Whole electrons as constraints: CNCHS as the C2–N bond stretches, (6e, 6o)

The model geometry is planar Cs, with these bond lengths in Å: C1–S 1.61; C1–N 1.36; C2–N 1.18; C1–H 1.10. Angles: C1–N–C2 180°, S–C1–N 125°, H–C1–N 112°. From there C2–N is set to r = 1.18, 1.7, 2 and 2.4 Å, the pieces moving rigidly. At each point H is the Coulomb Hamiltonian of 6 electrons in the 6 active orbitals of a ¹A′ CASSCF/cc-pVDZ solution, with 15 inner orbitals (12 a′, 3 a″) kept full. This finite model is defined by its integrals in double precision, and its lower bounds say nothing about the continuum.

The active orbitals are rotated to diagonalize their Löwdin population on one side of the bond, A (S, C1, N and H), assigned to A if that exceeds ½, and made natural within each side. At 2.4 Å, A has orbitals 1 and 2 of these (Cs labels):
1 (a′): on N; N 2p 60%, N 2s 25%
2 (a′): N 2p
3 (a′): C2 2s
4 (a′): C2 2p
5 (a′): C2 2p
6 (a″): C2 2pπ

E(r) is H's lowest singlet eigenvalue, in millihartree (mEh) from −528.305 hartree, and the stretching energy is E(2.4 Å) − E(1.18 Å). Do the density-matrix lower bounds share out fractions of an electron, and what does it buy to forbid that?

Energy bounds are rounded outwards (lower ones down, upper ones up). The gaps and percentages that follow come from the printed numbers.

⟨H⟩ is linear in the one- and two-electron density matrices (the moments), so its minimum under conditions that every state obeys is a lower bound, here certified in interval arithmetic. The minimizing moments are called the optimum. With annihilators a, occupations n = a†a and their total N, ⟨B†B⟩ ≥ 0 for any linear combination B of monomials aa (D), a†a† (Q) or a†a (G). For aaa (T1) or a†aa (T2), the three-electron terms cancel in ⟨B†B + BB†⟩ ≥ 0. The moments are spin-invariant, and obey the sum rules ⟨X(N − 6)⟩ = ⟨XS_z⟩ = 0 for X = 1 or a†a.

A count K, meaning a sum of occupations with integer coefficients, has integer eigenvalues, so ⟨(K − j)(K − j − 1)⟩ ≥ 0 for every whole j. This cut is linear in the moments. It says that if ⟨K⟩ has the fractional part f, then K's variance is at least f(1 − f), where G only asks for 0.

Full CI gives a numerically exact trial state Ψ, and a stretching energy of 324.044 mEh. Each lower bound below is followed by its gap to the trial energy, as a share of that. N_A counts the active electrons on A, and is listed by its mean and variance (rounded and uncertified). A ! marks a variance that no state could have.
r | E ≤ | N_A in Ψ | E ≥ by DQG | its N_A | E ≥ by DQG+T1+T2 | its N_A
1.18 Å | −0.464 | 2.355, 0.675 | −5.28 (1.5%) | 2.354, 0.661 | −0.538 (0.023%) | 2.355, 0.674
1.7 Å | 171.772 | 2.328, 0.429 | 158.13 (4.2%) | 2.328, 0.386 | 170.898 (0.27%) | 2.327, 0.422
2 Å | 255.708 | 2.326, 0.331 | 237.93 (5.5%) | 2.331, 0.273 | 254.311 (0.43%) | 2.326, 0.321
2.4 Å | 323.58 | 2.259, 0.240 | 300.8 (7.0%) | 2.296, 0.164 ! | 321.39 (0.68%) | 2.266, 0.225
So at 2.4 Å, DQG shares the charge between the sides as no state or mixture of states could.

At 2.4 Å, Ψ has the leading weights |112110⟩ 0.618, |212100⟩ 0.264, |202200⟩ 0.055, |012120⟩ 0.015 (digits are occupations), and the mean occupations 1.32, 0.94, 1.94, 1.06, 0.69, 0.05. The DQG optimum has 1.41, 0.88, 1.91, 1.09, 0.60, 0.11. A search over coefficients 0 and ±1 now adds, at first one at a time, cuts that are violated by over 0.001 (n with no arrow counts both spins). Each line describes the optimum under the cuts above it, only the first few are shown, and a sum marked ≈ was taken before rounding. From DQG, each line's cut is the best of up to six tried, except an opening one for N_A.

From DQG, where E ≥ 300.8:
K = N_A = n₁ + n₂ has the mean 1.413 + 0.883 ≈ 2.296 and, from its terms' variances and covariances, the variance 0.260 + 0.121 + 2(−0.109) ≈ 0.164, below 0.296×0.704 = 0.208 (in Ψ, 2.259 and 0.240). Imposing ⟨(K − 2)(K − 3)⟩ ≥ 0 gives E ≥ 302.4, with 7.0% of the gap closed.
K = n₁↑ + n₂↑ + n₃↓ + n₄↑ + n₅↑ + n₆↑ − n₁↓ − n₃↑ − n₄↓ − n₅↓ − n₆↓ has the mean 0.442 and the variance 0.199, below 0.442×0.558 = 0.247 (in Ψ, 0.471 and 0.265). Imposing ⟨K(K − 1)⟩ ≥ 0 gives E ≥ 303.4, with 11% of the gap closed so far.
K = n₁↑ + n₂ + n₃↑ − n₃↓ has the mean 1.571 and the variance 0.230, below 0.571×0.429 = 0.245 (in Ψ, 1.601 and 0.257). Imposing ⟨(K − 1)(K − 2)⟩ ≥ 0 gives E ≥ 303.99, with 14% of the gap closed so far.
K = n₂↑ + n₃↑ + n₆↑ − n₃↓ − n₆↓ has the mean 0.444 and the variance 0.218, below 0.444×0.556 = 0.247 (in Ψ, 0.471 and 0.253). Imposing ⟨K(K − 1)⟩ ≥ 0 gives E ≥ 304.12, with 15% of the gap closed so far.
K = n₂↑ + n₃↑ − n₃↓ has the mean 0.4438 and the variance 0.2418, below 0.4438×0.5562 = 0.2468 (in Ψ, 0.4710 and 0.2528). Imposing ⟨K(K − 1)⟩ ≥ 0 gives E ≥ 304.50, with 16% of the gap closed so far.

At 1.7 Å, the orbitals are 1 [on N, a′], 2 [N 2p, a′], 3 [C2 2s, a′], 4 [C2 2p, a′], 5 [C2 2p, a′] and 6 [C2 2pπ, a″], with the first 2 on A. Ψ has the leading weights |112110⟩ 0.432, |212100⟩ 0.292, |122010⟩ 0.069, |202200⟩ 0.053, and the mean occupations 1.30, 1.03, 1.94, 0.97, 0.71, 0.05. The DQG optimum has 1.30, 1.03, 1.92, 0.98, 0.71, 0.07.

From DQG, where E ≥ 158.13:
K = n₂↑ + n₃↑ − n₃↓ has the mean 0.5139 and the variance 0.2450, below 0.5139×0.4861 = 0.2498 (in Ψ, 0.5153 and 0.2536). Imposing ⟨K(K − 1)⟩ ≥ 0 gives E ≥ 158.31, with 1.3% of the gap closed.
K = n₁ + n₃↑ + n₅ has the mean 2.9678 and the variance 0.0238, below 0.9678×0.0322 = 0.0312 (in Ψ, 2.9754 and 0.0367). Imposing ⟨(K − 2)(K − 3)⟩ ≥ 0 gives E ≥ 158.35, with 1.6% of the gap closed so far.
K = n₁↑ + n₃↑ + n₅↑ + n₆↓ − n₆↑ has the mean 1.9659 and the variance 0.0304, below 0.9659×0.0341 = 0.0329 (in Ψ, 1.9731 and 0.0325). Imposing ⟨(K − 1)(K − 2)⟩ ≥ 0 gives E ≥ 158.38, with 1.8% of the gap closed so far.

The lower bounds after up to 16 such cuts each (at most 12 a round), with the share of each gap that the cut for N_A alone closes, and that all of them close (– if the search found none violated by over 0.001 at the start, or there was no gap):
r | DQG and cuts | N_A alone | all cuts | DQG+T1+T2 and cuts | N_A alone | all cuts
1.18 Å | −5.14 (1.4%) | – | 2.9% | −0.538 (0.023%) | – | –
1.7 Å | 158.42 (4.1%) | – | 2.1% | 170.898 (0.27%) | – | –
2 Å | 238.96 (5.2%) | – | 5.8% | 254.311 (0.43%) | – | –
2.4 Å | 304.65 (5.8%) | 7.0% (E ≥ 302.4) | 17% | 321.39 (0.68%) | – | –

At 2.4 Å, DQG with cuts (1.9 s, the whole search included) is still looser than DQG+T1+T2 without (0.5 s). In this orbital space the stretching energy is at least 300.8 − (−0.464) = 301.264 mEh by DQG, and at least 321.39 − (−0.464) = 321.854 by DQG+T1+T2.